A sum of squares for a Heisenberg magnet on an infinite decorated chain of four sites per cell

Site i has spin sᵢ and spin vector Sᵢ (ħ = 1). H is the sum of h over all shifts of the site numbers by multiples of 4. Enclose the ground-state energy per cell, e₀, for
  (a) h = 2S₁·S₃ + S₁·S₆ + S₂·S₃ + S₂·S₄ + 2S₂·S₆ + 3S₃·S₈, with all spins 1/2
  (b) h = 2S₁·S₃ + S₁·S₆ + S₂·S₃ + S₂·S₄ + S₂·S₆ + S₃·S₈, with all spins 1/2
  (c) h = 3S₁·S₃ + 2S₁·S₆ − S₂·S₃ − S₂·S₄ + 2S₂·S₆ + 3S₃·S₈, with all spins 1/2

Bounds are rounded outwards (lower ones down, upper ones up). Percentages come from the rounded numbers as printed.

(a) The aim is to write the energy as a constant plus squares A†A, whose means cannot be negative. Write [i j] for 4Sᵢ·Sⱼ. For spins ½, [i j]² = 3 − 2[i j] and [i j][j k] + [j k][i j] = 2[i k]. H is unchanged by shifts. Average the ground state over them, and write ≃ between operators that then have equal means. Let K = 4h = 2[1 3] + [1 6] + [2 3] + [2 4] + 2[2 6] + 3[3 8], and take
  A₁ = 5[1 2] − 2[1 3] − 6[1 8]
    A₁² = 195 − 50[1 2] − 20[2 3] − 60[2 8] − 8[1 3] + 24[3 8] − 72[1 8]
  A₂ = 11 + 2[1 3] + [2 3] + 3[3 8]
    A₂² = 163 + 36[1 3] + 20[2 3] + 48[3 8] + 4[1 2] + 12[1 8] + 6[2 8]
  A₃ = 6 + [1 6] + [2 6] + [6 8] + [6 10]
    A₃² = 48 + 10[1 6] + 10[2 6] + 10[6 8] + 10[6 10] + 2[1 2] + 2[1 8] + 2[1 10] + 2[2 8] + 2[2 10] + 2[8 10] ≃ 48 + 10[1 6] + 20[2 6] + 10[2 4] + 2[1 2] + 2[1 8] + 2[1 10] + 2[2 8] + 2[2 10] + 2[4 6]
Let W = A₁² + 7A₂² + 12A₃², and compare it with the energy term by term:
operator | coefficient in W | in 120K
[1 3] | −8 + 7·36 = 244 | 240
[1 6] | 12·10 = 120 | 120
[2 3] | −20 + 7·20 = 120 | 120
[2 4] | 12·10 = 120 | 120
[2 6] | 12·20 = 240 | 240
[3 8] | 24 + 7·48 = 360 | 360
[1 2] | −50 + 7·4 + 12·2 = 2 | 0
[2 8] | −60 + 7·6 + 12·2 = 6 | 0
[1 8] | −72 + 7·12 + 12·2 = 36 | 0
[1 10] | 12·2 = 24 | 0
[2 10] | 12·2 = 24 | 0
[4 6] | 12·2 = 24 | 0
1 | 195 + 7·163 + 12·48 = 1912 | 0
So 120K ≃ W − 1912 − 4[1 3] − 2[1 2] − 6[2 8] − 36[1 8] − 24[1 10] − 24[2 10] − 24[4 6]. As ⟨W⟩ ≥ 0 and each bracket is −3 or 1, 4e₀ ≥ (−1912 − 4 − 2 − 6 − 36 − 24 − 24 − 24)/120 = −254/15 ≥ −16.9334.

For an upper bound, take the state, repeated every four sites, with
  S₁ + S₈ (spin 1) and S₃ + S₆ (spin 1) coupled to spin 0, with scalar product −2
In a group of sites at its largest spin p, Sᵢ acts as sᵢ/p times the group's spin, and an inner bond gives sᵢsⱼ. A bond between separate factors of the state gives ⟨Sᵢᶻ⟩⟨Sⱼᶻ⟩. This gives ⟨h⟩ = 2·(−1/2) − 1/2 − 1/2 + 3·(−1/2) = −7/2 = −3.5.

Hence −4.2334 ≤ e₀ ≤ −3.5, a gap of 21% of the trial energy's depth below the spectrum's mean (at 0). A ring of 12 sites gives −3.876 (uncertified).

(b) Average as before. Let K = 4h = 2[1 3] + [1 6] + [2 3] + [2 4] + [2 6] + [3 8], and take
  A₁ = 7 + 2[1 3] − [1 8]
    A₁² = 64 + 20[1 3] − 16[1 8] − 4[3 8]
  A₂ = 7 + 2[1 3] + [2 3] + [3 8]
    A₂² = 67 + 20[1 3] + 12[2 3] + 12[3 8] + 4[1 2] + 4[1 8] + 2[2 8]
  A₃ = 5 + [1 6] + [2 6] + [6 8]
    A₃² = 34 + 8[1 6] + 8[2 6] + 8[6 8] + 2[1 2] + 2[1 8] + 2[2 8] ≃ 34 + 8[1 6] + 8[2 6] + 8[2 4] + 2[1 2] + 2[1 8] + 2[2 8]
Let W = A₁² + 7A₂² + 10A₃²:
operator | in W | in 80K
[1 3] | 20 + 7·20 = 160 | 160
[1 6] | 10·8 = 80 | 80
[2 3] | 7·12 = 84 | 80
[2 4] | 10·8 = 80 | 80
[2 6] | 10·8 = 80 | 80
[3 8] | −4 + 7·12 = 80 | 80
[1 8] | −16 + 7·4 + 10·2 = 32 | 0
[1 2] | 7·4 + 10·2 = 48 | 0
[2 8] | 7·2 + 10·2 = 34 | 0
1 | 64 + 7·67 + 10·34 = 873 | 0
So 80K ≃ W − 873 − 4[2 3] − 32[1 8] − 48[1 2] − 34[2 8]. Thus 4e₀ ≥ (−873 − 4 − 32 − 48 − 34)/80 = −12.3875.

For an upper bound, take the state, repeated every four sites, with
  S₁ + S₈ (spin 1) and S₃ + S₆ (spin 1) coupled to spin 0, with scalar product −2
This gives ⟨h⟩ = 2·(−1/2) − 1/2 − 1/2 − 1/2 = −5/2 = −2.5.

Hence −3.0969 ≤ e₀ ≤ −2.5, a gap of 24% of the trial energy's depth below the spectrum's mean (at 0). A ring of 12 sites gives −2.743.

(c) Average as before. Let K = 4h = 3[1 3] + 2[1 6] − [2 3] − [2 4] + 2[2 6] + 3[3 8], and take
  A₁ = 4 + 3[1 8] + 2[2 6] + 2[6 8] + [6 10]
    A₁² = 70 + 6[1 8] + 8[2 6] + 8[6 8] + 6[6 10] + 12[1 8][2 6] + 12[1 6] + 6[1 8][6 10] + 8[2 8] + 4[2 10] + 4[8 10] ≃ 70 + 6[1 8] + 14[2 6] + 8[2 4] + 12[1 8][2 6] + 12[1 6] + 6[1 8][6 10] + 8[2 8] + 4[2 10] + 4[4 6]
  A₂ = 12 + 3[1 6] − 3[1 8] + 2[2 6] − [6 8] + [6 10]
    A₂² = 216 + 60[1 6] − 96[1 8] + 40[2 6] − 44[6 8] + 22[6 10] + 12[1 2] + 6[1 10] − 12[1 8][2 6] − 6[1 8][6 10] − 4[2 8] + 4[2 10] − 2[8 10] ≃ 216 + 60[1 6] − 96[1 8] + 62[2 6] − 44[2 4] + 12[1 2] + 6[1 10] − 12[1 8][2 6] − 6[1 8][6 10] − 4[2 8] + 4[2 10] − 2[4 6]
  A₃ = [1 2] + 3[2 3] + [2 8]
    A₃² = 33 − 2[1 2] + 6[1 3] + 2[1 8] − 18[2 3] + 6[3 8] − 2[2 8]
  A₄ = 3 + [1 3] + [1 8] + [3 8]
    A₄² = 18 + 6[1 3] + 6[1 8] + 6[3 8]
Let W = A₁² + A₂² + 2A₃² + 16A₄²:
operator | in W | in 36K
[1 3] | 2·6 + 16·6 = 108 | 108
[1 6] | 12 + 60 = 72 | 72
[2 3] | 2·(−18) = −36 | −36
[2 4] | 8 − 44 = −36 | −36
[2 6] | 14 + 62 = 76 | 72
[3 8] | 2·6 + 16·6 = 108 | 108
[1 8] | 6 − 96 + 2·2 + 16·6 = 10 | 0
[1 8][2 6] | 12 − 12 = 0 | 0
[1 8][6 10] | 6 − 6 = 0 | 0
[2 8] | 8 − 4 + 2·(−2) = 0 | 0
[2 10] | 4 + 4 = 8 | 0
[4 6] | 4 − 2 = 2 | 0
[1 2] | 12 + 2·(−2) = 8 | 0
[1 10] | 6 | 0
1 | 70 + 216 + 2·33 + 16·18 = 640 | 0
So 36K ≃ W − 640 − 4[2 6] − 10[1 8] − 8[2 10] − 2[4 6] − 8[1 2] − 6[1 10]. Thus 4e₀ ≥ (−640 − 4 − 10 − 8 − 2 − 8 − 6)/36 = −113/6 ≥ −18.8334.

For an upper bound, take the state, repeated every four sites, with
  the singlets S₁·S₆ = S₃·S₈ = −3/4
This gives ⟨h⟩ = 2·(−3/4) + 3·(−3/4) = −15/4 = −3.75.

Hence −4.7084 ≤ e₀ ≤ −3.75, a gap of 26% of the trial energy's depth below the spectrum's mean (at 0). A ring of 12 sites gives −4.151.